Four-photon Rabi model with a Kerr term: can a converged truncation be trusted?

A doublet (σz = ±1, σ₊ = σ₋† = |↑⟩⟨↓|) couples to an untruncated oscillator a. In units of a's quantum,
H = a†a + 2.5σz + 0.01a†²a² + 0.01(a⁴ + a†⁴)(σ₊ + σ₋).
Among the states that H connects to |0,↓⟩ (no quanta), the lowest level seems to settle when a few are kept. Is that plateau the sector's ground energy?

Bounds are rounded outwards (lower ones down, upper ones up).

a⁴σ₊ annihilates |0,↓⟩, and a†⁴σ₊ and a†⁴σ₋ alternately generate |0,↓⟩, |4,↑⟩, |8,↓⟩, |12,↑⟩, |16,↓⟩, …. In this chain d(n) = ⟨n|H|n⟩ and β(n) = ⟨n−1|H|n⟩², counting sites from 0.
|8j,↓⟩: d(2j) = 8j − 2.5 + 0.01(8j)(8j−1) = 0.64j² + 7.92j − 2.5, β(2j) = 0.0001(8j)(8j−1)(8j−2)(8j−3).
|8j+4,↑⟩: d(2j+1) = (8j+4) + 2.5 + 0.01(8j+4)(8j+3) = 0.64j² + 8.56j + 6.62, β(2j+1) = 0.0001(8j+4)(8j+3)(8j+2)(8j+1).
Thus d = −2.5, 6.62, 6.06, 15.82, 15.9, 26.3, 27.02, 38.06, … and β = 0, 0.0024, 0.168, 1.188, 4.368, 11.628, 25.5024, 49.14, ….

Cut after sites 1, 2, 3, 4, 6 and 8, the chain gives the upper bounds −2.50026315, −2.50026371, −2.50026372, −2.50026372, −2.50026372 and −2.50026372.

Further along, a flat wave of alternating sign has about this energy:
n | (d(n) + d(n+1))/2 | β(n+1) | β(n+2) | mean d minus both √β
2 | 10.94 | 1.188 | 4.368 | 7.76
4 | 21.1 | 11.628 | 25.5024 | 12.6
10 | 59.26 | 325.8024 | 466.992 | 19.6
20 | 148.46 | 4630.8024 | 5596.536 | 5.60
40 | 422.86 | 69722.4024 | 76845.384 | −118
100 | 2014.06 | 2624562.0024 | 2730458.808 | −1258
200 | 7226.06 | 41474244.0024 | 42307349.448 | −5718

Far out, d grows as 0.64j² and √β as 0.64j². Put the amplitudes 1, −1, … on the 4 sites from n = 2j, which have three links between them. The energy is (Σd − 2Σ√β)/4:
j | Σd | Σ√β ≥ | energy ≤
5 | 267.6 | 65.14 | 34.4
25 | 2514 | 1279.54 | −11.2
50 | 8202 | 4957.54 | −428.2
100 | 29178 | 19513.54 | −2462.2
500 | 657786 | 481561.54 | −76334.2
Its leading term is (0.64 − 6·0.64/4)j² ≈ −0.320j², which tends to −∞. So H has no lower bound in this sector, and −2.50026372 is not a ground-state energy.

Longer cuts give −2.50026372 after site 30, −133.25 after site 50 and −997 after site 100.